How a potential on C2 polarizes the rest of p-xylylene

p-Xylylene, C₈H₈, is the planar ring C(CH₂)–CH–CH–C(CH₂)–CH–CH, numbered 1 to 6 in that order, with C7 on C1 and C8 on C4. The ring atoms lie on a circle in the yz plane, with z pointing from its centre to C1 and numbers increasing from +z towards +y, and outside bonds are radial (120° angles within substituents). Its bonds, and their symmetric copies, are C1–C2 = 1.46, C2–C3 = 1.36, C1–C7 = 1.36 and C–H = 1.09 Å. Ĥ is the Coulomb Hamiltonian of 8 π electrons (48 more are frozen) in 8 orbitals: π₁² π₂² π₃² π₄² of Hartree–Fock (RHF) in cc-pVDZ, and the 4 virtual π combinations closest to the STO-3G space. Its rounded integrals define a finite-basis problem, not the continuum one. Energies are in Eh, with totals counted from E(RHF) = −307.572 Eh. The Fock levels are π₁ −0.508 (17% each on C1 and C4), π₂ −0.406 (25% each on C1 and C4), π₃ −0.363, π₄ −0.267 (27% each on C7 and C8), π₅ 0.145 (25% each on C7 and C8), π₆ 0.267, π₇ 0.329 (27% each on C1 and C4) and π₈ 0.476 (18% each on C1 and C4). Percentages are uncertified weights of orbitals on atoms and, below, of vectors in excitations i → a of the RHF determinant (only the largest are listed).

ψ is the lowest of 480 ¹Ag states (in D₂h), with energy E₀. Let O_b be the number of π electrons on atom b, in Löwdin-orthogonalized projections of the valence STO-3G functions. Adding −εO_a to Ĥ, where a is C2, changes ⟨O_b⟩ by εR_b to first order. Bound R_b, first when b is C8. Bounds are rounded outwards. Widths are taken from the printed bounds; other table entries, intermediate steps and diagnostics use unrounded values.

As an exception, the self-response's ratio to the uncoupled one comes from the printed numbers. Its range is rounded outwards.

R_b = 2⟨f|K⁻¹|g⟩, where K = Ĥ − E₀, and f and g are the parts of O_aψ and O_bψ orthogonal to ψ. An untimed diagonalization, then verified, supplies ψ and the gap in K ⪰ Δ for each symmetry in which f has a part:
symmetry | states | lowest state | Δ | f consists of | ‖f‖ | ‖g‖ | ⟨f, g⟩
¹Ag | 479 | 30% π₄² → π₅² | 0.255 | 29% π₁ → π₇ and 27% π₂ → π₈ | 0.1369 | 0.3817 | −0.0104
¹B₃g | 420 | 37% π₃ → π₅ | 0.280 | 29% π₁ → π₆ and 28% π₃ → π₈ | 0.3906 | 0 | 0
¹B₁u | 444 | 89% π₄ → π₅ | 0.321 | 47% π₃ → π₆ and 18% π₁ → π₈ | 0.3858 | 0.4037 | −0.008
¹B₂u | 420 | 17% π₂ → π₆ | 0.328 | 43% π₃ → π₇ and 43% π₂ → π₆ | 0.1447 | 0 | 0

For any x and y, with residuals r = f − Kx and s = g − Ky, J = ⟨f, y⟩ + ⟨x, s⟩ is off by ⟨r|K⁻¹|s⟩. As ‖2K⁻¹ − 1/Δ‖ ≤ 1/Δ, R_b lies in 2J + (⟨r, s⟩ ± ‖r‖‖s‖)/Δ, summed over symmetries (Barnsley–Robinson). With x = y = 0 this is (−0.01038 ± 0.1369×0.3817)/0.255 + (−0.007971 ± 0.3858×0.4037)/0.321 ≈ [−0.76, 0.63]. Taking x = f/ω, with f's mean excitation energy ω = 0.578, 0.517, 0.529 and 0.509, and y likewise, gives −0.1302 + (0.0001771 ± 0.02677×0.07147)/0.255 + (−0.003040 ± 0.08071×0.1121)/0.321 ≈ [−0.175, −0.103]. Later rows make J stationary in larger spaces: the span of O_cψ over all atoms c, or excitations of the determinant. Widths are relative to the uncertified R_b = −0.144.
x and y | dimension | ms | 2J | centre shift | ± | R_b | relative width | R_a
x = y = 0 | 0 | 7 | 0 | −0.066 | 0.69 | [−0.76, 0.63] | 965% | [0.00, 2.30]
x ∝ f, y ∝ g | 4 | 12 | −0.1302 | −0.0088 | 0.0357 | [−0.175, −0.103] | 50% | [1.30, 1.42]
span of all O_cψ | 7 | 9 | −0.1497 | 0.0046 | 0.0134 | [−0.159, −0.131] | 19% | [1.312, 1.399]
singles | 16 | 14 | −0.111 | −0.046 | 0.373 | [−0.53, 0.22] | 521% | [1.03, 2.19]
up to doubles | 152 | 13 | −0.111 | −0.043 | 0.331 | [−0.49, 0.18] | 465% | [1.07, 2.14]
up to triples | 568 | 14 | −0.1426 | −0.0032 | 0.0384 | [−0.185, −0.107] | 54% | [1.34, 1.47]
up to quadruples | 1194 | 22 | −0.1433 | −0.001 | 0.0251 | [−0.170, −0.119] | 35% | [1.350, 1.435]
up to quintuples | 1610 | 30 | −0.14374 | 0.00003 | 0.00079 | [−0.1446, −0.1429] | 1.2% | [1.3628, 1.3652]

2J is no bound off the diagonal: it is too high in the row 'x ∝ f, y ∝ g' and too low in 'span of all O_cψ'. Pooling the symmetries, with one gap and total norms, would make the doubles' interval 1.9 times as wide. The 7 vectors made from the correlated ψ give an interval 24 times narrower than the 152 excitations of the determinant.

For all atoms, beside the uncertified sum over uncoupled RHF orbitals:
b | bonds from C2 | ⟨f, g⟩ | uncoupled | x ∝ f, y ∝ g | span of all O_cψ | up to quintuples | first of all the trial spaces to fix the sign
C2 | 0 | 0.3411 | 1.503 | [1.30, 1.42] | [1.312, 1.399] | [1.3628, 1.3652] | x ∝ f, y ∝ g
C1 | 1 | −0.0577 | −0.085 | [−0.199, −0.141] | [−0.181, −0.155] | [−0.1689, −0.1672] | x ∝ f, y ∝ g
C3 | 1 | −0.2618 | −1.237 | [−1.11, −0.99] | [−1.097, −1.010] | [−1.0640, −1.0616] | x ∝ f, y ∝ g
C4 | 2 | 0.0035 | 0.021 | [0.011, 0.069] | [0.028, 0.055] | [0.0413, 0.0429] | x ∝ f, y ∝ g
C6 | 2 | −0.0059 | 0.002 | [−0.11, 0.01] | [−0.097, −0.010] | [−0.0634, −0.0610] | span of all O_cψ
C7 | 2 | −0.0024 | 0.039 | [−0.039, 0.034] | [−0.013, 0.015] | [−0.0011, 0.0006] | never
C5 | 3 | 0.0015 | −0.022 | [−0.04, 0.08] | [−0.021, 0.066] | [0.0296, 0.0320] | up to quintuples
C8 | 3 | −0.0183 | −0.220 | [−0.175, −0.103] | [−0.159, −0.131] | [−0.1446, −0.1429] | x ∝ f, y ∝ g

Alternation of the sign with the number of bonds provably fails at C6 and C5. The uncoupled estimate has the wrong sign at C6 and C5. By the best bounds on R_a, the self-response is 0.90 to 0.91 times the uncoupled one.